Vibrational levels v = 0 to 6 of ²⁰⁶Pb²H

The ²Π state of ²⁰⁶Pb²H, not rotating and with electron spin ignored, is modelled in cm⁻¹ on the whole line by

H = −14.28 d²/dx² + V, V = 22650y² + 300y³ + 900y⁴ − 300y⁵ + 1100y⁶, y = 1 − e⁻ˣ < 1.

Here x = 1.3(r − 1.845) for a bond length r in Å, and the reduced mass 1.9946 u gives the kinetic coefficient K = 14.28. V was fitted to CCSD(T)/def2-TZVPP energies from 1.48 to 2.63 Å (rms error 2 cm⁻¹ about its unrounded minimum) and made to keep a single well outside that range; the rounded numbers define H.

Enclose the eigenvalues E₀ < … < E₆. Could a single Morse curve have these 7 levels? All claims are about this model, not about experiment.

Bounds, including derived ones and any figure marked "at least", are rounded outwards (lower ones down, upper ones up). Unless stated otherwise, widths and differences come from the printed numbers.

A lower bound on E₆ from a trial function needs one on E₇ first. The Morse curve M = 23000(y + 0.001)² − 33 lies under V, since V − M ≈ 32.98 − 46y − 350y² + 300y³ + 900y⁴ − 300y⁵ + 1100y⁶ is never negative for y ≤ 1 (Sturm's theorem). Its levels, 1147.34(v + ½) − 14.28(v + ½)² − 33, are lower bounds by the min–max principle: E₀ ≥ 537.0, E₁ ≥ 1655.8, E₂ ≥ 2746.0, E₃ ≥ 3807.7, E₄ ≥ 4840.8, E₅ ≥ 5845.3, E₆ ≥ 6821.3 and E₇ ≥ 7768.7.

As trial functions take φ_v = exp(−(39.68 − v)x − 40.15e⁻ˣ) L_v^(79.36 − 2v)(80.3e⁻ˣ), with L a Laguerre polynomial. They are the eigenfunctions of a Morse curve close to 23020(y + 0.000747)², and their mean energies ε and variances σ² are rational. Kato's inequalities, ε − σ²/(β − ε) ≤ E_v ≤ ε + σ²/(ε − α) for E_(v−1) ≤ α < ε < β ≤ E_(v+1), pass each level's best bound so far to its neighbour. Going down, the first step is 6842.7801 − 349.07/(7768.7 − 6842.7801) for E₆. Going up from E₀ ≤ 565.674, the first step is 1676.9335 + 79.38/1111.2595 for E₁.

v | ε | σ² | lower | upper
0 | 565.6736 | 36.56 | 565.640 | 565.674
1 | 1676.9335 | 79.38 | 1676.860 | 1677.005
2 | 2762.0394 | 114.66 | 2761.931 | 2762.146
3 | 3821.0939 | 128.55 | 3820.969 | 3821.216
4 | 4854.1862 | 136.45 | 4854.050 | 4854.319
5 | 5861.3934 | 184.50 | 5861.205 | 5861.577
6 | 6842.7801 | 349.07 | 6842.403 | 6843.136

Lehmann's method uses all functions at once: if (H − λ)(H − 7768.7) is negative on a j-dimensional space, at least j levels lie between λ and 7768.7, and as at most 7 lie below that, E_(7−j) > λ. Take exp(−(33.68 + k)x − 40.15e⁻ˣ) for k = 0, …, N − 1, which span φ₀ to φ₆ at N = 7. With Ritz values from above, the widths for some of the levels, in parts per million of the fundamental (1111 cm⁻¹), are as follows. The first row is the table above, and the others are taken before rounding. Only the first row's time includes optimizing the exponents.

functions | E₀ | E₁ | E₃ | E₄ | E₅ | E₆ | time
one each | 31 | 130 | 220 | 240 | 330 | 660 | 800 ms
N = 7 | 0.014 | 0.19 | 4.2 | 27 | 63 | 290 | 7 ms
N = 11 | <0.001 | <0.001 | 0.0012 | 0.029 | 0.21 | 16 | 10 ms
N = 15 | <0.001 | <0.001 | <0.001 | <0.001 | <0.001 | 0.013 | 10 ms

Combining the same 7 functions divides the width by 2200 for E₀, and by 2.3 for E₆. For v = 3 and 4, ε is provably below E_v (by up to 0.0017), so the mean alone would have been a false upper bound. The best of these enclosures for ²⁰⁶Pb²H, rounded outwards, are:

v | E_v | E_v − 2E_(v−1) + E_(v−2)
0 | [565.6525, 565.6526] | –
1 | [1676.9088, 1676.9089] | –
2 | [2762.0259, 2762.0260] | [−26.1394, −26.1390]
3 | [3821.0940, 3821.0941] | [−26.0492, −26.0488]
4 | [4854.1879, 4854.1880] | [−25.9744, −25.9740]
5 | [5861.3672, 5861.3673] | [−25.9148, −25.9144]
6 | [6842.6778, 6842.6779] | [−25.8689, −25.8685]

A Morse spectrum has equal second differences, so these levels are not one. Extrapolating it from the lowest three gives 15E₂ − 24E₁ + 10E₀ for v = 6. That lies in [6841.0999, 6841.1048], and is too low by at least 1.5 cm⁻¹.

Gaps and ratios use the printed bounds unless stated. Intermediate decimals and uncertified values are each rounded from full precision.